Extending a lower bound as orbitals are added: 8 electrons in 6 orbitals of [CH₂=CH···H···OCH₃]⁻ with H1 1.31 Å from C2 and 1.19 Å from O

The reacting complex [CH₂=CH···H···OCH₃]⁻, with H1 1.31 Å from C2 and 1.19 Å from O, in a straight line. Bond lengths in Å: C2–C3 1.32. We keep 8 electrons in 6 localized RHF/6-31G orbitals, and freeze the other 26. Filled in the mean field: 1 = σ(H1–O), 2 = p(O), 3 = σ(H1–C2), 4 = π(C2–C3). Empty: 5 = π*(C2–C3), 6 = σ*(C2–H1–O).

Let a_p and b_p remove an up and a down electron from orbital p, and E_pq = a_p†a_q + b_p†b_q. Then H = Σ h_pq E_pq + ½ Σ (pq|rs) (E_pq E_rs − δ_qr E_ps) is defined by these rounded integrals, with h_pq = h_qp and (pq|rs) = (qp|rs) = (rs|pq). Any others are set to zero. That can drop small repulsion integrals, apart from their mean field, which we add to h. With that and the rounding, this H is only a model of the active space. Energies are in millihartree.
h11 = −3695, h22 = −3064, h33 = −2861, h44 = −2050, h55 = −1932, h66 = −2425, h13 = −179, h16 = −177, h24 = −13, h25 = 32, h36 = 169, h45 = −300
(11|11) = 842, (11|22) = 664, (11|33) = 352, (11|44) = 200, (11|55) = 220, (11|66) = 570, (22|22) = 732, (22|33) = 267, (22|44) = 171, (22|55) = 183, (22|66) = 427, (33|33) = 636, (33|44) = 362, (33|55) = 435, (33|66) = 547, (44|44) = 446, (44|55) = 455, (44|66) = 294, (55|55) = 506, (55|66) = 345, (66|66) = 658
(12|12) = 67, (13|13) = 14, (16|16) = 115, (26|26) = 13, (34|34) = 18, (35|35) = 36, (36|36) = 115, (45|45) = 132, (46|46) = 5, (56|56) = 12
(11|13) = 14, (11|16) = 129, (11|25) = −16, (11|36) = −108, (11|45) = 37, (22|13) = −5, (22|16) = 138, (22|24) = −3, (22|25) = −21, (22|36) = −71, (22|45) = 25, (33|13) = 12, (33|16) = −83, (33|24) = 4, (33|25) = 5, (33|36) = 48, (33|45) = 111, (44|13) = −8, (44|16) = −35, (44|25) = 7, (44|36) = 61, (44|45) = −23, (55|13) = −11, (55|16) = −44, (55|25) = 8, (55|36) = 86, (55|45) = 24, (66|13) = 37, (66|16) = −47, (66|24) = 3, (66|25) = −3, (66|36) = −71, (66|45) = 81
(12|15) = −2, (12|23) = −2, (12|26) = 23, (12|34) = 3, (12|35) = 4, (13|16) = −25, (13|36) = −31, (13|45) = −3, (14|34) = −2, (14|35) = −3, (14|56) = −2, (15|34) = −3, (15|35) = −4, (15|46) = −2, (15|56) = −3, (16|24) = −2, (16|25) = −8, (16|36) = 5, (16|45) = −15, (23|26) = −2, (23|34) = 2, (23|35) = 2, (24|45) = 3, (25|36) = 3, (34|35) = 24, (34|46) = 8, (34|56) = 12, (35|46) = 12, (35|56) = 18, (36|45) = 32, (46|56) = 8

We have numbered the empty orbitals roughly in order of falling occupation, from a preliminary diagonalization of the whole active space. We begin with orbitals 1 to 5, dropping every term of H that has another, and then bring back orbital 6. H, E₀, the operators and the sums over orbitals always refer to the orbitals kept so far.

E₀ is the lowest energy of this finite-basis H for 8 electrons with total spin 0. ⟨H⟩ is linear in the moments γ_pq = ⟨E_pq⟩ and Γ(pq|rs) = ⟨E_pq E_rs⟩ − δ_qr γ_ps, the spin-free one- and two-electron reduced density matrices (RDMs). As H is real, we can take the state to be real, with γ_pq = γ_qp and Γ(pq|rs) = Γ(rs|pq) = Γ(qp|sr). Minimizing ⟨H⟩ over all values of the moments that meet a chosen set of necessary conditions is a semidefinite program, and gives a lower bound (the variational 2-RDM method, or bootstrap).

Our operators are the excitations E_pq, the triplet excitations M_pq = √6 b_p†a_q, the singlet pairs S_pq = b_q a_p + b_p a_q, the triplet pairs T_pq = √6 a_q a_p, the hole pairs S† and T†, and c_p = √2 a_p and c†. The square roots only clear fractions. Averaging a state over all directions of its spin leaves γ and Γ unchanged, so we always do so, for trial states too. Then γ and Γ determine the averages of our operators' products. Normal ordering gives
⟨E_pq†E_rs⟩ = δ_pr γ_qs + Γ(qp|rs)
⟨M_pq†M_rs⟩ = 3δ_pr γ_qs − Γ(qp|rs) − 2Γ(qs|rp)
⟨S_pq†S_rs⟩ = Γ(pr|qs) + Γ(ps|qr)
⟨T_pq†T_rs⟩ = Γ(pr|qs) − Γ(ps|qr)
For holes, add 2δ_pq w_rs + 2δ_rs w_pq − δ_ps w_rq − δ_rq w_ps to each Γ(pq|rs), where w = δ − γ.

The N-representability conditions that we impose are:
- Sum rules, two for the number of electrons and one for the total spin: Σ γ_pp = 8, Σ_r Γ(pq|rr) = 7γ_pq and Σ_r Γ(pr|rq) = −2γ_pq.
- Box bounds: 0 ≤ γ_pp ≤ 2, 0 ≤ Γ(pp|qq) ≤ 4, and any other γ is within ±1 and Γ within ±2.
- ⟨A†A⟩ ≥ 0 for each single operator A above.
- The square O†O has ⟨O†O⟩ ≥ 0 for every real combination O of the operators in a chosen basis, so that their moment matrix ⟨A†B⟩ is positive semidefinite. It has a block for each type of operator, and the constant 1 counts as type E. Complete blocks give the P (S, T), Q (S†, T†) and G (E, M) conditions. With only two holes, as at the start, Q alone would already be exact.

This H is small enough to diagonalize, so we do that first. To make a trial state, we take the main kets of the exact lowest state, and optimize and round their amplitudes. This trial state, which we don't normalize, gives an upper bound. In its kets, pq creates the singlet pair a_p†b_q† + a_q†b_p†, and pp creates a_p†b_p†.
ψ = 100|11 22 33 44⟩ − 19|11 22 33 55⟩ − 3|11 22 44 55⟩ + 2|11 22 33 45⟩ − |13 22 44 55⟩
Its energy is U ≈ −12844.115, and its correlation energy, counted from its first ket, is 26. The orbitals hold 2.00, 2.00, 2.00, 1.93 and 0.07 electrons. By the gap we mean U minus the lower bound, and by a gain or loss a rise or fall of the lower bound. We also solve with complete blocks beforehand, and use that bound and E₀ to judge our progress and decide when to stop.

We start with the operators that come nearest to annihilating ψ, those whose ⟨A†A⟩ in ψ is under 0.7 times its average over all states with this number and spin:
Block E: all but the constant, E11, E22, E33, E44, E51, E52, E53 and E54
Block M: all but M51, M52, M53 and M54
Block S: S15, S25, S35, S45, S55
Block S†: all but S55†
Block T: T15, T25, T35, T45
Block c: c5
Block c†: all but c5†
The bound is then −13172.

At each step we look for single operators or small groups that would rule out the current minimizer, and shortlist them, mainly by cheap estimates that use ψ. We try each candidate by solving again, and keep the one that raises the bound most per operator. Those that we show or work through are picked afterwards: the winner, and a sample that favours large gains and violations. Choices are made before rounding, and ties or very near ties are broken arbitrarily. Gains, losses and computed bounds follow from the rounded gaps, so a very small gain or loss shows as zero. Moments, matrix entries, weights and other diagnostics are each rounded from unrounded values, so they can disagree in the last digits, or show as zero when small. Numbers are computed in floating point unless they are called proved. Proved bounds are rounded outwards, and the windows between them come from the printed numbers, as do percentages. By the minimizer we mean the optimal moments, taken near their analytic centre if they aren't unique.

The dual solution is a certificate: it writes ⟨H⟩ as the bound plus nonnegative terms, such as weighted squares. A term's slack is its value in ψ, so the slacks add up to the gap and show where the bound, or ψ, falls short. In a tight certificate, an operator's square can therefore have a large weight only if the operator nearly annihilates ψ. A certificate's split into squares isn't unique, so squares that we quote in different places can come from different splits.

Step 1. The gap is 328. We try 30 candidates, and show 12.
Slack in each block or other part of the certificate, leaving out any that rounds to zero: box bounds 307, single operators 9, E 2, M 3, S 1, S† 4, T 1, c† 1.
(a) The minimizer has Γ(45|45) = −2 (−0.37 in ψ; coefficient 132 in ⟨H⟩, counting every term with this moment), Γ(44|44) = 2 and Γ(55|55) = 0. For O = S55 + 0.6 S44,
⟨O†O⟩ = 2Γ(55|55) + 0.72Γ(44|44) + 2.4Γ(45|45) = 0.00 + 1.44 − 4.80 = −3.36, against 0.65 in ψ.
Adding S44 would constrain Γ(45|45), whose box-bound term has slack 216. It gains 238.
(b) The minimizer has Γ(15|35) = 2 (0.02 in ψ; coefficient −8 in ⟨H⟩), γ33 = 2, γ55 = 0, Γ(11|55) = 0, Γ(15|51) = 0, Γ(33|55) = 0 and Γ(35|53) = 0. For O = M15 + 0.6 M53,
⟨O†O⟩ = [3γ55 − 2Γ(11|55) − Γ(15|51)] + 0.36[3γ33 − 2Γ(33|55) − Γ(35|53)] − 3.6Γ(15|35) = 0.00 + 2.16 − 7.20 = −5.04, against 2.0 in ψ.
Adding M53 would constrain Γ(35|35), Γ(15|35) and Γ(33|45), whose box-bound terms have slack 70 + 16 + 0 = 86. It gains 89.
(c) The minimizer has Γ(15|35) = 2 (0.02 in ψ; coefficient −8 in ⟨H⟩) and Γ(35|35) = −2 (−0.06 in ψ; coefficient 36 in ⟨H⟩). For A = S13†, B = S33† and C = S55†,
⟨A†A⟩ = 2 − γ11 − γ33 + Γ(11|33) + Γ(13|31) = 0
⟨A†B⟩ = −2γ13 + 2Γ(13|33) = 0, ⟨B†B⟩ = 4 − 4γ33 + 2Γ(33|33) = 0
⟨A†C⟩ = 2Γ(15|35) = 4, ⟨B†C⟩ = 2Γ(35|35) = −4, ⟨C†C⟩ = 4 − 4γ55 + 2Γ(55|55) = 4
So O = A − B − C has ⟨O†O⟩ = −12, against 3.6 in ψ.
Adding S55† would constrain Γ(45|45), Γ(35|35), Γ(15|35) and γ45, whose box-bound terms have slack 216 + 70 + 16 + 0 = 302. It gains 328.
Gains from other candidates: the constant → 2; E11 and E54 → 227; E22 and E54 → 227; E53 → 86; E54 → 226; M52 → 2; S13 → 16; S14 → 2; S34 → 2.
We keep S55†, which puts a singlet pair into π*(C2–C3). To see why S44† and S55† go together, note that S44†|11 22 33 55⟩ = S55†|11 22 33 44⟩. These kets have amplitudes −19 and 100 in ψ, so they cancel in S44† + 0.19 S55†. Its square averages to 0 in ψ, against 0.14 for S44† alone. The new certificate has S55† in the square of S44† + 0.27 S33† + 0.2 S55† − 0.06 S13† + …, with weight 166, and its cross terms with S55† supply all of the coefficient 132 of Γ(45|45) in ⟨H⟩.

With 1 operator added, the gap is 0.049. We stop here, and accept this gap against the 0.048 that complete blocks would leave. We try removing each operator in turn, and drop 36 that add little. We keep these, with a gap of 0.050:
Block E: E14, E15, E34, E43
Block M: M13, M14, M15, M23, M24, M25, M31, M33, M35, M43, M44, M45, M55
Block S†: all but S12†

The sum-of-squares certificate for the conditions that we chose, rounded to rational numbers and verified in exact arithmetic, proves E₀ ≥ −12844.166.

With the trial state, we have proved −12844.166 ≤ E₀ ≤ −12844.115, a window of 0.051, or 0.20% of ψ's correlation energy. Our earlier diagonalization gave E₀ ≈ −12844.164, so the lower bound is off by 0.002 and the upper by 0.049.

Now bring back orbital 6, σ*(C2–H1–O). That can lower E₀, so the last lower bound need not hold.

As before, we first diagonalize H, solve with complete blocks, and make a trial state:
ψ = 500|11 22 33 44⟩ − 93|11 22 33 55⟩ − 30|11 22 44 66⟩ − 23|22 33 44 66⟩ − 16|11 22 44 55⟩ + 10|11 22 33 45⟩ + 8|11 22 34 56⟩ + 6|11 22 55 66⟩ − 4|11 22 36 44⟩ − 4|11 22 36 45⟩ − 4|13 22 44 55⟩ + 4|22 33 55 66⟩ + 3|11 22 36 55⟩ + 3|16 22 33 45⟩ − 2|11 22 45 66⟩ − 2|13 22 44 66⟩ − 2|14 22 33 56⟩ + 2|16 25 33 44⟩
Its energy is U ≈ −12858.829, and its correlation energy, counted from its first ket, is 41. The orbitals hold 2.00, 2.00, 1.99, 1.93, 0.07 and 0.01 electrons.

With the basis that we have, the bound is −19149.

No operator in the basis acts on the new orbital yet. So for as long as box bounds account for over 30% of the gap, we try whole classes of operators that do, and keep the class that gains most per operator if it closes at least a fifth of the gap. The gap is 6290.
Terms with most slack, taking at most one from each block: 227(2 + Γ(16|22)) has 455; 219(2 + Γ(36|55)) has 436; 215(2 + Γ(11|16)) has 430.
The off-diagonal moments that lower the minimizer's energy most, relative to ψ, are Γ(16|22) = −2 (0.00 in ψ; coefficient 276 in ⟨H⟩), Γ(11|16) = −2 (0.00 in ψ; coefficient 258 in ⟨H⟩), Γ(11|36) = 2 (−0.03 in ψ; coefficient −216 in ⟨H⟩) and Γ(36|55) = −2 (0.00 in ψ; coefficient 172 in ⟨H⟩).
add | gain
E16, E26, E36, E46, E56 | 231
E16, E26, E36, E46, E56, E61, E62, E63, E64, E65, E66 | 1322
E61, E62, E63, E64, E65 | 251
M16, M26, M36, M46, M56 | 2606
M16, M26, M36, M46, M56, M61, M62, M63, M64, M65, M66 | 5094
M61, M62, M63, M64, M65 | 2353
S16, S26, S36, S46, S56, S66 | 584
S16†, S26†, S36†, S46†, S56†, S66† | 3287
T16, T26, T36, T46, T56 | 0
T16†, T26†, T36†, T46†, T56† | 0
We keep S16†, S26†, S36†, S46†, S56† and S66†.

The gap is 3003.
Terms with most slack: 242(2 + Γ(36|55)) has 483; 174(2 − Γ(16|33)) has 348.
Off the diagonal, the energy is lowered most by Γ(16|22) = −2 (0.00 in ψ; coefficient 276 in ⟨H⟩), Γ(11|36) = 2 (−0.03 in ψ; coefficient −216 in ⟨H⟩), Γ(36|55) = −2 (0.00 in ψ; coefficient 172 in ⟨H⟩) and Γ(16|33) = 2 (0.00 in ψ; coefficient −166 in ⟨H⟩).
add | gain
E16, E26, E36, E46, E56 | 718
E16, E26, E36, E46, E56, E61, E62, E63, E64, E65, E66 | 1178
E61, E62, E63, E64, E65 | 579
M16, M26, M36, M46, M56 | 1187
M16, M26, M36, M46, M56, M61, M62, M63, M64, M65, M66 | 2419
M61, M62, M63, M64, M65 | 996
S16, S26, S36, S46, S56, S66 | 388
T16, T26, T36, T46, T56 | 185
T16†, T26†, T36†, T46†, T56† | 177
We keep M16, M26, M36, M46 and M56.

The gap is 1816.
Slack by part: box bounds 1557, single operators 3, M 13, S† 243.
Off the diagonal, the energy is lowered most by Γ(16|22) = −2 (0.00 in ψ; coefficient 276 in ⟨H⟩), Γ(36|55) = −2 (0.00 in ψ; coefficient 172 in ⟨H⟩), Γ(16|33) = 2 (0.00 in ψ; coefficient −166 in ⟨H⟩) and γ16 = 0.84 (0.00 in ψ; coefficient −354 in ⟨H⟩).
add | gain
E16, E26, E36, E46, E56 | 71
E16, E26, E36, E46, E56, E61, E62, E63, E64, E65, E66 | 302
E61, E62, E63, E64, E65 | 92
M61, M62, M63, M64, M65 | 723
M61, M62, M63, M64, M65, M66 | 1232
S16, S26, S36, S46, S56, S66 | 161
T16, T26, T36, T46, T56 | 18
T16†, T26†, T36†, T46†, T56† | 63
We keep M61, M62, M63, M64, M65 and M66.

We try the classes once more, but the one that gains most per operator would close less than a fifth of the gap, so we leave it out.

In tables, O combines the new operators, and perhaps some already in the basis, so that its square has a negative average at the minimizer.

Steps 1 to 5, showing only what we keep:
step | gap | add | O | ⟨O†O⟩ | in ψ | gain
1 | 584 | M21 | M26 − 0.9 M21 | −4.7 | <0.01 | 217
2 | 367 | T12†, T26† | T12† − T26† | −6.4 | <0.01 | 246
3 | 121.3 | S12† | S12† + 0.9 S26† | −0.78 | <0.001 | 54.5
4 | 66.8 | M53 | M46 − 0.2 M53 | −0.25 | 0.18 | 13.7
5 | 53.1 | M54 | M36 − 0.8 M45 + 0.3 M54 − 0.2 M63 | −0.38 | 0.30 | 9.5

If a square averages to −v at the minimizer, forcing it up to zero should raise the bound by about kv²/2, where k is its stiffness. A new operator often gains more than that, since it allows other squares too. One extra solve gives the stiffness of every square: 1/k = gᵀ(∇²Φ)⁻¹g, where g is the gradient of that average with respect to the independent moments, and Φ = −μ Σ log det is the interior-point solver's barrier, summed over the blocks and scalar inequalities, at the central path's point with μ = gap/200. These estimates can be a poor guide, so we leave them out at steps where box bounds account for much of the gap.

Step 6. The gap is 43.6. We try 31 candidates, and show 12.
Terms with most slack: the square of M15 − 0.67 M35 + 0.37 M65 − 0.34 M46 + … with weight 49 has 10; the square of S11† + 0.72 S33† + 0.55 S13† − 0.47 S36† + … with weight 65 has 3.3.
(a) The minimizer has Γ(33|55) = 0.52 (0.14 in ψ) and Γ(36|55) = −0.32 (0.00 in ψ; coefficient 172 in ⟨H⟩). For A = M35, B = M34 and C = M65,
⟨A†A⟩ = 3γ55 − 2Γ(33|55) − Γ(35|53) = 0.24
⟨A†B⟩ = 3γ45 − 2Γ(33|45) − Γ(34|53) = 0.35, ⟨B†B⟩ = 3γ44 − 2Γ(33|44) − Γ(34|43) = 0.25
⟨A†C⟩ = −Γ(35|56) − 2Γ(36|55) = 0.34, ⟨B†C⟩ = −Γ(34|56) − 2Γ(36|54) = 0.04, ⟨C†C⟩ = 3γ55 − 2Γ(55|66) − Γ(56|65) = 0.67
So O = A − 0.8B − 0.4C has ⟨O†O⟩ = −0.30, against 0.045 in ψ.
Adding M34 would give the enlarged matrix the lowest eigenvalue −0.20, whose eigenvector's square has stiffness 200, which suggests a gain of 4.0. It gains 5.6.
(b) The minimizer has γ66 = 0.14 (0.01 in ψ) and Γ(22|33) = 3.59 (3.98 in ψ). For A = T23† and B = T26†,
⟨A†A⟩ = 6 − 3γ22 − 3γ33 + Γ(22|33) − Γ(23|32) = 0.23
⟨A†B⟩ = −3γ36 + Γ(22|36) − Γ(23|62) = 0.41, ⟨B†B⟩ = 6 − 3γ22 − 3γ66 + Γ(22|66) − Γ(26|62) = 0.19
So O = A − B has ⟨O†O⟩ = −0.40, against less than 0.001 in ψ.
Adding T23† would give eigenvalue −0.22 and stiffness 67, so we expect 1.6. It gains 2.8.
(c) The minimizer has Γ(55|66) = 0.271 (0.00 in ψ), Γ(16|54) = 0.169 (−0.01 in ψ; coefficient −30 in ⟨H⟩), γ11 = 1.93, γ66 = 0.144, Γ(11|44) = 3.62, Γ(14|41) = −1.80, Γ(14|56) = −0.12 and Γ(56|65) = −0.12. For O = M56 + 0.5 M41,
⟨O†O⟩ = [3γ66 − 2Γ(55|66) − Γ(56|65)] + 0.25[3γ11 − 2Γ(11|44) − Γ(14|41)] − [Γ(14|56) + 2Γ(16|54)] = 0.010 + 0.088 − 0.218 = −0.120, against 0.094 in ψ.
Adding M41 would give eigenvalue −0.21 and stiffness 25, so we expect 0.6. It gains 3.3.
Gains from other candidates: E12 → 1.1; E32 → 0.1; E35 → 2.6; M12 → 2.5; M42 → 1.0; T14† → 0.3; T15† → 2.7; T15†, T34† and T35† → 10.3; T34† → 0.1.
We keep M34, which moves an electron from π(C2–C3) to σ(H1–C2) and flips its spin. Since M34 puts an electron into the nearly full σ(H1–C2), it nearly annihilates ψ, and its square averages to only 0.028 there. The new certificate has M34 in the square of M35 − 0.5 M56 + 0.36 M46 − 0.35 M34 + …, with weight 64, and its cross terms with M34 supply 91 of the coefficient 222 of Γ(33|45) in ⟨H⟩.

Step 7. The gap is 38.0. We try 30 candidates, and show 10.
(a) The minimizer has γ66 = 0.10 (0.01 in ψ) and γ36 = −0.050 (−0.017 in ψ; coefficient 338 in ⟨H⟩). For A = T26† and B = T23†,
⟨A†A⟩ = 6 − 3γ22 − 3γ66 + Γ(22|66) − Γ(26|62) = 0.05
⟨A†B⟩ = −3γ36 + Γ(22|36) − Γ(23|62) = 0.20, ⟨B†B⟩ = 6 − 3γ22 − 3γ33 + Γ(22|33) − Γ(23|32) = 0.17
So O = A − 0.8B has ⟨O†O⟩ = −0.16, against less than 0.001 in ψ.
Adding T23† would give eigenvalue −0.11 and stiffness 84, so we expect 0.5. It gains 1.6.
(b) The minimizer has Γ(16|24) = 0.23 (0.00 in ψ; coefficient −4 in ⟨H⟩) and Γ(14|26) = −0.22 (0.00 in ψ; coefficient 0 in ⟨H⟩). For A = T12† and B = T46†,
⟨A†A⟩ = 6 − 3γ11 − 3γ22 + Γ(11|22) − Γ(12|21) = 0.02
⟨A†B⟩ = Γ(14|26) − Γ(16|24) = −0.44, ⟨B†B⟩ = 6 − 3γ44 − 3γ66 + Γ(44|66) − Γ(46|64) = 0.25
So O = A + 0.8B has ⟨O†O⟩ = −0.52, against 0.13 in ψ.
Adding T46† would give eigenvalue −0.32 and stiffness 3.2, so we expect 0.2. It gains 0.4.
(c) The minimizer has Γ(36|45) = −0.53 (−0.06 in ψ; coefficient 64 in ⟨H⟩) and Γ(16|45) = 0.45 (0.03 in ψ; coefficient −30 in ⟨H⟩). For A = E36, B = E16, C = E45 and D = E54,
⟨A†A⟩ = γ66 + Γ(36|63) = 0.06
⟨A†B⟩ = Γ(16|63) = 0.02, ⟨B†B⟩ = γ66 + Γ(16|61) = 0.05
⟨A†C⟩ = Γ(36|54) = −0.06, ⟨B†C⟩ = Γ(16|54) = 0.09, ⟨C†C⟩ = γ55 + Γ(45|54) = 0.11
⟨A†D⟩ = Γ(36|45) = −0.53, ⟨B†D⟩ = Γ(16|45) = 0.45, ⟨C†D⟩ = Γ(45|45) = −0.39, ⟨D†D⟩ = γ44 + Γ(45|54) = 1.79
So O = A − 0.9B + 0.8C + 0.6D has ⟨O†O⟩ = −0.94, against 0.34 in ψ.
Adding E16, E36, E45 and E54 would give eigenvalue −0.33 and stiffness 170, so we expect 9.3. They gain 13.6.
Gains from other candidates: E26 and E41 → 0.3; E64 → 0.3; M42 → 0.7; M51 → 3.3; M52 → 0.6; T14, T34, T35 and T56 → 3.1; T34† → 0.4.
We keep E16, E36, E45 and E54. Note that E45|11 22 33 55⟩ = E54|11 22 33 44⟩. These kets have amplitudes −93 and 500 in ψ, so they cancel in E45 + 0.19 E54. Its square averages to 0.0043 in ψ, against 0.071 for E45 alone. The new certificate has E54 in the square of E36 + 0.86 E45 − 0.81 E16 + 0.35 E54, with weight 36, and its cross terms with E54 supply 25 of the coefficient 64 of Γ(36|45) in ⟨H⟩.

Step 8. The gap is 24.37. We try 30 candidates, and show 8.
Terms with most slack: the square of M36 + 0.6 M66 − 0.4 M25 + 0.4 M33 + … with weight 74 has 5; the square of E36 + 0.86 E45 − 0.81 E16 + 0.35 E54 with weight 36 has 2.2; the square of S11† + 0.36 S33† − 0.35 S36† + 0.35 S13† + … with weight 114 has 1.9.
(a) The minimizer has Γ(16|24) = 0.36 (0.00 in ψ; coefficient −4 in ⟨H⟩) and Γ(14|26) = −0.35 (0.00 in ψ; coefficient 0 in ⟨H⟩). For A = T12† and B = T46†,
⟨A†A⟩ = 6 − 3γ11 − 3γ22 + Γ(11|22) − Γ(12|21) = 0.03
⟨A†B⟩ = Γ(14|26) − Γ(16|24) = −0.71, ⟨B†B⟩ = 6 − 3γ44 − 3γ66 + Γ(44|66) − Γ(46|64) = 0.26
So O = A + 0.8B has ⟨O†O⟩ = −0.94, against 0.13 in ψ.
Adding T46† would give eigenvalue −0.57 and stiffness 2.5, so we expect 0.41. It gains 0.76.
(b) The minimizer has γ66 = 0.09 (0.01 in ψ) and Γ(23|62) = −0.09 (0.02 in ψ; coefficient −4 in ⟨H⟩). For A = T26† and B = T23†,
⟨A†A⟩ = 6 − 3γ22 − 3γ66 + Γ(22|66) − Γ(26|62) = 0.09
⟨A†B⟩ = −3γ36 + Γ(22|36) − Γ(23|62) = 0.29, ⟨B†B⟩ = 6 − 3γ22 − 3γ33 + Γ(22|33) − Γ(23|32) = 0.18
So O = A − 0.8B has ⟨O†O⟩ = −0.26, against less than 0.001 in ψ.
Adding T23† would give eigenvalue −0.16 and stiffness 110, so we expect 1.4. It gains 4.32.
Gains from other candidates: E35 → 0.59; E63 → 3.79; M22 → 1.52; M42 → 1.39; T12, T35 and T56 → 0.34; T34† → 0.25.
We keep T23†, which puts a triplet pair into p(O) and σ(H1–C2). Since T23† puts an electron into the nearly full p(O), it nearly annihilates ψ, and its square averages to about 0 there. The new certificate has T23† in the square of T26† − 0.64 T23† + 0.07 T12†, with weight 45, and its cross terms with T23† supply −58 of the coefficient −142 of Γ(22|36) in ⟨H⟩.

Step 9. The gap is 20.05. We try 29 candidates, and show 12.
(a) The minimizer has Γ(36|45) = −0.18 (−0.06 in ψ; coefficient 64 in ⟨H⟩) and Γ(36|36) = −0.23 (−0.12 in ψ; coefficient 115 in ⟨H⟩). For A = E36, B = E45, C = E54 and D = E63,
⟨A†A⟩ = γ66 + Γ(36|63) = 0.033
⟨A†B⟩ = Γ(36|54) = 0.023, ⟨B†B⟩ = γ55 + Γ(45|54) = 0.089
⟨A†C⟩ = Γ(36|45) = −0.185, ⟨B†C⟩ = Γ(45|45) = −0.35, ⟨C†C⟩ = γ44 + Γ(45|54) = 1.86
⟨A†D⟩ = Γ(36|36) = −0.225, ⟨B†D⟩ = Γ(36|45) = −0.18, ⟨C†D⟩ = Γ(36|54) = 0.02, ⟨D†D⟩ = γ33 + Γ(36|63) = 1.93
So O = A + 0.7B + 0.2C + 0.2D has ⟨O†O⟩ = −0.050, against 0.032 in ψ.
Adding E63 would give eigenvalue −0.039 and stiffness 3300, so we expect 2.5. It gains 3.19.
(b) The minimizer has Γ(16|24) = 0.40 (0.00 in ψ; coefficient −4 in ⟨H⟩), γ22 = 1.96, γ66 = 0.06, Γ(16|61) = −0.02 and Γ(24|42) = −1.87. For O = E16 − 0.9 E42,
⟨O†O⟩ = [γ66 + Γ(16|61)] + 0.81[γ22 + Γ(24|42)] − 1.8Γ(16|24) = 0.04 + 0.07 − 0.72 = −0.61, against 0.062 in ψ.
Adding E42 would give eigenvalue −0.34 and stiffness 9.0, so we expect 0.52. It gains 0.54.
Gains from other candidates: E35 → 0.22; E52 → 1.56; E55 → 1.49; E61 → 1.00; E62 → 0.81; M41 → 0.52; T12, T46 and T56 → 0.07; T15† → 0.85; T46† → 0.56; T56† → 0.85.
We keep E63, which moves an electron from σ(H1–C2) to σ*(C2–H1–O). Note that E36|11 22 44 66⟩ = E63|11 22 33 44⟩. These kets have amplitudes −30 and 500 in ψ, so they cancel in E36 + 0.06 E63. Its square averages to 0.0024 in ψ, against 0.010 for E36 alone. The new certificate has E63 in the square of E36 − 0.64 E16 + 0.4 E45 + 0.13 E63 + …, with weight 80, and its cross terms with E63 supply 20 of the coefficient 115 of Γ(36|36) in ⟨H⟩.

Step 10. The gap is 16.86. We try 29 candidates, and show 7.
Off the diagonal, the energy is lowered most by Γ(16|22) = −0.05 (0.00 in ψ; coefficient 276 in ⟨H⟩), Γ(36|55) = −0.07 (0.00 in ψ; coefficient 172 in ⟨H⟩), Γ(36|36) = −0.19 (−0.12 in ψ; coefficient 115 in ⟨H⟩) and Γ(16|16) = −0.15 (−0.09 in ψ; coefficient 115 in ⟨H⟩).
add | lowest eigenvector of the enlarged matrix | eigenvalue −v | eigenvector's square in ψ | k | kv²/2 | gain
E26, E51 | 0.9 E26 − 0.4 E43 + 0.2 E34 − 0.2 E15 + … | −0.023 | 0.035 | 74 | 0.02 | 0.05
E42 | 0.7 E16 − 0.7 E42 − 0.07 E36 + 0.04 E45 + … | −0.37 | 0.036 | 8.2 | 0.56 | 0.51
M11 | 0.7 M11 − 0.5 M36 − 0.4 M25 − 0.3 M66 + … | −0.025 | 0.0017 | 1000 | 0.31 | 1.77
M22 | 0.5 M66 + 0.5 M36 + 0.4 M22 + 0.3 M55 + … | −0.0094 | 0.00088 | 4800 | 0.21 | 1.77
M42 | 0.8 M16 − 0.6 M42 − 0.1 M36 + 0.07 M45 + … | −0.29 | 0.081 | 8.9 | 0.37 | 0.54
T12, T46, T56 | 0.8 T46 + 0.6 T56 + 0.2 T12 | −0.057 | 0.18 | 42 | 0.07 | 0.14
T46† | 0.8 T12† + 0.7 T46† + 0.05 T23† + … | −0.71 | 0.088 | 2.1 | 0.53 | 0.52
We keep M11, which flips the spin in σ(H1–O). The new certificate has M11 in the square of M36 − 0.77 M11 + 0.49 M66 + 0.46 M33 + …, with weight 64, and its cross terms with M11 supply 97 of the coefficient 115 of Γ(16|61) in ⟨H⟩.

Step 11. The gap is 15.09. We try 30 candidates, and show 6.
Slack by part: single operators 0.6, E 1.3, M 10.7, S† 2.5.
add | eigenvector | −v | in ψ | k | kv²/2 | gain
E13 | 0.7 E13 + 0.7 E16 − 0.2 E45 − 0.2 E36 + … | −0.013 | 0.0089 | 890 | 0.08 | 0.55
E52 | 0.7 E36 − 0.6 E16 + 0.2 E52 + 0.09 E54 + … | −0.066 | 0.071 | 280 | 0.61 | 1.62
M32 | 0.5 M32 + 0.5 M56 − 0.5 M15 − 0.4 M35 + … | −0.026 | 0.019 | 130 | 0.04 | 0.24
M41 | 0.8 M26 + 0.6 M41 − 0.08 M56 − 0.08 M21 + … | −0.26 | 0.085 | 8.9 | 0.30 | 0.46
T12, T46, T56 | 0.8 T46 + 0.6 T56 + 0.1 T12 | −0.046 | 0.14 | 60 | 0.06 | 0.11
T46† | 0.8 T12† + 0.6 T46† + … | −0.61 | 0.087 | 2.1 | 0.39 | 0.36
We keep E52, which moves an electron from p(O) to π*(C2–C3).

Step 12. The gap is 13.47. We try 29 candidates, and show 9.
Terms with most slack: the square of M56 + 0.18 M14 − 0.18 M46 + 0.14 M35 + … with weight 74 has 3.1; the square of E36 − 0.65 E16 + 0.39 E45 + 0.17 E54 + … with weight 84 has 1.5; the square of S11† + 0.54 S33† + 0.34 S22† + 0.27 S13† + … with weight 124 has 1.1.
add | eigenvector | −v | in ψ | k | kv²/2 | gain
E42 | 0.7 E16 − 0.7 E42 − 0.08 E52 − 0.04 E54 + … | −0.36 | 0.043 | 11 | 0.71 | 0.58
E55 | 0.9 E36 + 0.3 E55 − 0.2 E16 + 0.1 E63 + … | −0.019 | 0.016 | 2600 | 0.47 | 1.28
E61 | 0.7 E16 − 0.5 E45 − 0.4 E36 + 0.09 E61 + … | −0.015 | 0.017 | 3400 | 0.38 | 1.03
E62 | 0.9 E14 + 0.4 E15 + 0.2 E62 + 0.04 E43 + … | −0.072 | 0.087 | 95 | 0.25 | 0.45
M12 | 0.7 M15 − 0.5 M46 + 0.4 M12 + 0.2 M35 + … | −0.022 | 0.0076 | 220 | 0.05 | 0.41
M41 | 0.8 M26 + 0.6 M41 + 0.08 M23 − 0.06 M56 + … | −0.28 | 0.079 | 11 | 0.43 | 0.60
M42 | 0.8 M16 − 0.6 M42 − 0.1 M36 + 0.1 M13 + … | −0.29 | 0.080 | 11 | 0.46 | 0.58
T12, T46, T56 | 0.8 T46 + 0.5 T56 + 0.1 T12 | −0.039 | 0.15 | 58 | 0.04 | 0.06
T46† | 0.8 T12† + 0.7 T46† + 0.04 T23† + … | −0.69 | 0.088 | 2.6 | 0.62 | 0.55
We keep E55, which counts the electrons in π*(C2–C3).

Step 13. The gap is 12.19. We try 30 candidates, and show 7.
add | eigenvector | −v | in ψ | k | kv²/2 | gain
E42 | 0.7 E16 − 0.7 E42 − 0.08 E52 + 0.04 E45 + … | −0.29 | 0.041 | 12 | 0.50 | 0.54
E61 | 0.8 E16 − 0.4 E45 − 0.3 E36 + 0.09 E61 + … | −0.014 | 0.016 | 5700 | 0.56 | 1.06
E66 | 0.8 E36 − 0.4 E66 + 0.3 E55 − 0.1 E16 + … | −0.011 | 0.016 | 9800 | 0.59 | 1.19
M42 | 0.8 M16 − 0.6 M42 + 0.08 M13 − 0.08 M36 + … | −0.22 | 0.074 | 13 | 0.31 | 0.55
S11, S33, S66 | S66 + 0.08 S33 + 0.07 S11 | −0.021 | 0.0059 | 860 | 0.19 | 0.23
S33, S36, S66 | 0.8 S66 − 0.6 S36 + 0.06 S33 | −0.018 | 0.0092 | 1100 | 0.18 | 0.29
T56† | T12† − 0.2 T23† + 0.06 T56† + 0.03 T26† | −0.020 | 0.018 | 900 | 0.18 | 0.62
We keep E66, which counts the electrons in σ*(C2–H1–O). The new certificate has E66 in the square of E36 − 0.49 E16 − 0.39 E66 + 0.1 E63 + …, with weight 132, and its cross terms with E66 supply −113 of the coefficient −142 of Γ(36|66) in ⟨H⟩.

Step 14. The gap is 11.00. We try 29 candidates, and show 7.
add | eigenvector | −v | in ψ | k | kv²/2 | gain
E42 | 0.8 E16 − 0.6 E42 − 0.07 E52 − 0.04 E54 + … | −0.20 | 0.039 | 12 | 0.24 | 0.37
E61 | 0.8 E16 − 0.5 E45 − 0.2 E36 + 0.09 E61 + … | −0.016 | 0.014 | 5600 | 0.72 | 1.25
M32 | 0.6 M15 + 0.5 M35 + 0.4 M56 − 0.3 M32 + … | −0.0072 | 0.018 | 700 | 0.02 | 0.15
S11, S33, S66 | S66 + 0.08 S33 + 0.07 S11 | −0.020 | 0.0045 | 850 | 0.17 | 0.17
T14† | 0.8 T14† + 0.5 T26† + 0.3 T23† + 0.1 T12† | −0.020 | 0.0004 | 120 | 0.02 | 0.06
T46† | 0.8 T12† + 0.6 T46† + … | −0.37 | 0.079 | 2.9 | 0.20 | 0.36
T56† | T12† − 0.2 T23† + 0.05 T56† + … | −0.015 | 0.013 | 1800 | 0.20 | 0.68
We keep E61, which moves an electron from σ(H1–O) to σ*(C2–H1–O). Note that E16|22 33 44 66⟩ = E61|11 22 33 44⟩. These kets have amplitudes −23 and 500 in ψ, so they cancel in E16 + 0.046 E61. Its square averages to 0.00066 in ψ, against 0.0048 for E16 alone. The new certificate has E61 in the square of E36 − 0.82 E16 − 0.38 E66 − 0.07 E61 + …, with weight 98.

With 35 operators added, the gap is 9.75. We stop here to keep the program small. We try removing each operator in turn, and drop E14, E15, E34 and E43, which add little. The gap is then 9.75.

The sum-of-squares certificate for the conditions that we chose, rounded to rational numbers and verified in exact arithmetic, proves E₀ ≥ −12868.58. These are some of its main squares:
weight | operator | slack
214 | S11† + 0.38 S16† + 0.26 S33† + 0.23 S36† + … | 0.4
135 | E36 − 0.51 E16 − 0.4 E66 + 0.25 E45 + … | 1.8
103 | M16 + 0.78 M13 + 0.54 M36 + 0.44 M31 + … | 0.6
102 | S44† + 0.2 S55† − 0.11 S36† + 0.09 S33† + … | 0.1
38 | M33 + 0.93 M45 + 0.48 M55 + 0.45 M66 + … | 0.3
Note that S44†|11 22 33 55⟩ = S55†|11 22 33 44⟩. These kets have amplitudes −93 and 500 in ψ, so they cancel in S44† + 0.19 S55†. Its square averages to 0.0002 in ψ, against 0.13 for S44† alone.

With the trial state, we have proved −12868.58 ≤ E₀ ≤ −12858.82, a window of 9.76, or 24% of ψ's correlation energy. Our earlier diagonalization gave E₀ ≈ −12859.05, so the lower bound is off by 9.53 and the upper by 0.23.

Here is a summary, with the gaps that complete blocks would leave, alone and with the T1 and T2 conditions (⟨O†O + OO†⟩ ≥ 0 for every cubic O):
orbitals | operators kept | gap | with P, Q and G | with T1 and T2 too
5 | 31 | 0.050 | 0.048 | 0.048
6 | 62 | 9.75 | 2.249 | 0.231